Local energies for atoms coupled to cavities on an open ladder of three rungs

The bonds ⟨ij⟩ are 1–2, 1–3, 2–4, 3–4, 3–5, 4–6, 5–6. N bosonic excitations hop by −Σ t(bᵢ†bⱼ + bⱼ†bᵢ). On sites 1, 2, 5 and 6 a two-level atom holds at most one, at energy δ, and elsewhere a cavity holds any number, at energy 0. Enclose the lowest eigenvalue E₀ for
  (a) N = 3; t = 1; δ = −2
  (b) N = 3; t = 1; δ = 2

Bounds are rounded outwards (lower ones down, upper ones up). Percentages come from the rounded numbers as printed.

(a) Use the symmetric wavefunction ψ of the N positions, labelled by the sites' occupations. A hop from a site with n bosons then carries a factor n. No off-diagonal element is positive, so by Perron–Frobenius some ground state is nonnegative and has every symmetry. Up to the site permutations (1 5)(2 6) and (1 2)(3 4)(5 6), the amplitudes (with their weights) are ψ₁ on 111000 (24), ψ₂ on 110010 (24), ψ₃ on 102000 (12), ψ₄ on 101100 (24), ψ₅ on 101010 (12), ψ₆ on 101001 (24), ψ₇ on 100200 (12), ψ₈ on 100110 (12), ψ₉ on 003000 (2), ψ₁₀ on 002100 (6). The weight w counts the configurations that share an amplitude, times N!/Π nᵢ!. H is symmetric for the squared norm Σ wψ², and ⟨H⟩ = Σ wψ(Hψ)/Σ wψ². On the amplitudes, H acts as
  (Hψ)₁ = −5ψ₁ − ψ₂ − ψ₄ − ψ₇
  (Hψ)₂ = −ψ₁ − 7ψ₂ − ψ₆ − ψ₈
  (Hψ)₃ = −2ψ₃ − 2ψ₄ − 2ψ₅ − ψ₇ − ψ₉
  (Hψ)₄ = −ψ₁ − ψ₃ − 3ψ₄ − ψ₆ − ψ₇ − ψ₈ − ψ₁₀
  (Hψ)₅ = −2ψ₃ − 4ψ₅ − 2ψ₆ − ψ₈
  (Hψ)₆ = −ψ₂ − ψ₄ − ψ₅ − 5ψ₆ − ψ₇ − ψ₈
  (Hψ)₇ = −2ψ₁ − ψ₃ − 2ψ₄ − 2ψ₆ − 2ψ₇ − ψ₁₀
  (Hψ)₈ = −2ψ₂ − 2ψ₄ − ψ₅ − 2ψ₆ − 4ψ₈
  (Hψ)₉ = −6ψ₃ − 3ψ₁₀
  (Hψ)₁₀ = −4ψ₄ − 2ψ₇ − ψ₉ − 2ψ₁₀
The row sums are −8, −10, −8, −9, −9, −10, −10, −11, −9, −9, so E₀ ≥ −11 (Gershgorin).

For any positive ψ, the lowest level is a weighted average of the entry-by-entry ratios Hψ/ψ, as the overlap of ψ with that nonnegative ground state shows. So the least ratio is a lower bound (Barta), while ⟨H⟩ is an upper bound. ψ = (2, 4, 3, 3, 4, 4, 3, 5, 3, 3) gives Hψ = (−20, −39, −26, −29, −35, −39, −30, −46, −27, −27), with ratios of about −10, −9.75, −8.67, −9.67, −8.75, −9.75, −10, −9.2, −9, −9. The least gives E₀ ≥ −10, and ⟨H⟩ = (−960 − 3744 − 936 − 2088 − 1680 − 3744 − 1080 − 2760 − 162 − 486)/(96 + 384 + 108 + 216 + 192 + 384 + 108 + 300 + 18 + 54) = −294/31 ≤ −9.4838.

ψ = (9, 16, 9, 11, 12, 15, 12, 17, 10, 11) gives Hψ = (−84, −153, −86, −106, −113, −143, −114, −164, −87, −100), with ratios of about −9.33, −9.56, −9.56, −9.64, −9.42, −9.53, −9.5, −9.65, −8.7, −9.09. The least gives E₀ ≥ −164/17 ≥ −9.6471, and ⟨H⟩ = (−18144 − 58752 − 9288 − 27984 − 16272 − 51480 − 16416 − 33456 − 1740 − 6600)/(1944 + 6144 + 972 + 2904 + 1728 + 5400 + 1728 + 3468 + 200 + 726) ≤ −9.5237.

Hence −9.6471 ≤ E₀ ≤ −9.5237, a gap of 3.5% of the trial energy's depth below the best unsymmetrized configuration (at −6). Numerically (uncertified) E₀ ≈ −9.5270, so the lower bound has 97% of the slack.

(b) Now
  (Hψ)₁ = 3ψ₁ − ψ₂ − ψ₄ − ψ₇
  (Hψ)₂ = −ψ₁ + 5ψ₂ − ψ₆ − ψ₈
  (Hψ)₃ = 2ψ₃ − 2ψ₄ − 2ψ₅ − ψ₇ − ψ₉
  (Hψ)₄ = −ψ₁ − ψ₃ + ψ₄ − ψ₆ − ψ₇ − ψ₈ − ψ₁₀
  (Hψ)₅ = −2ψ₃ + 4ψ₅ − 2ψ₆ − ψ₈
  (Hψ)₆ = −ψ₂ − ψ₄ − ψ₅ + 3ψ₆ − ψ₇ − ψ₈
  (Hψ)₇ = −2ψ₁ − ψ₃ − 2ψ₄ − 2ψ₆ + 2ψ₇ − ψ₁₀
  (Hψ)₈ = −2ψ₂ − 2ψ₄ − ψ₅ − 2ψ₆ + 4ψ₈
  (Hψ)₉ = −6ψ₃ − 3ψ₁₀
  (Hψ)₁₀ = −4ψ₄ − 2ψ₇ − ψ₉ − 2ψ₁₀
The row sums are 0, 2, −4, −5, −1, −2, −6, −3, −9, −9, so E₀ ≥ −9.

ψ = (1, 1, 2, 2, 1, 1, 2, 1, 5, 5) gives Hψ = (−2, 2, −9, −10, −3, −4, −11, −5, −27, −27), with ratios −2, 2, −4.5, −5, −3, −4, −5.5, −5, −5.4, −5.4. The least gives E₀ ≥ −11/2 = −5.5, and ⟨H⟩ = (−48 + 48 − 216 − 480 − 36 − 96 − 264 − 60 − 270 − 810)/(24 + 24 + 48 + 96 + 12 + 24 + 48 + 12 + 50 + 150) = −279/61 ≤ −4.5737.

ψ = (2, 1, 7, 7, 3, 3, 8, 3, 20, 20) gives Hψ = (−10, −3, −34, −36, −11, −13, −35, −13, −102, −104), with ratios of about −5, −3, −4.86, −5.14, −3.67, −4.33, −4.375, −4.33, −5.1, −5.2. The least gives E₀ ≥ −26/5 = −5.2, and ⟨H⟩ = (−480 − 72 − 2856 − 6048 − 396 − 936 − 3360 − 468 − 4080 − 12480)/(96 + 24 + 588 + 1176 + 108 + 216 + 768 + 108 + 800 + 2400) = −7794/1571 ≤ −4.9611.

Hence −5.2 ≤ E₀ ≤ −4.9611, a gap of 4.8% of the trial energy's depth below the best unsymmetrized configuration (at 0). Numerically E₀ ≈ −4.9875, so the lower bound has 89% of the slack.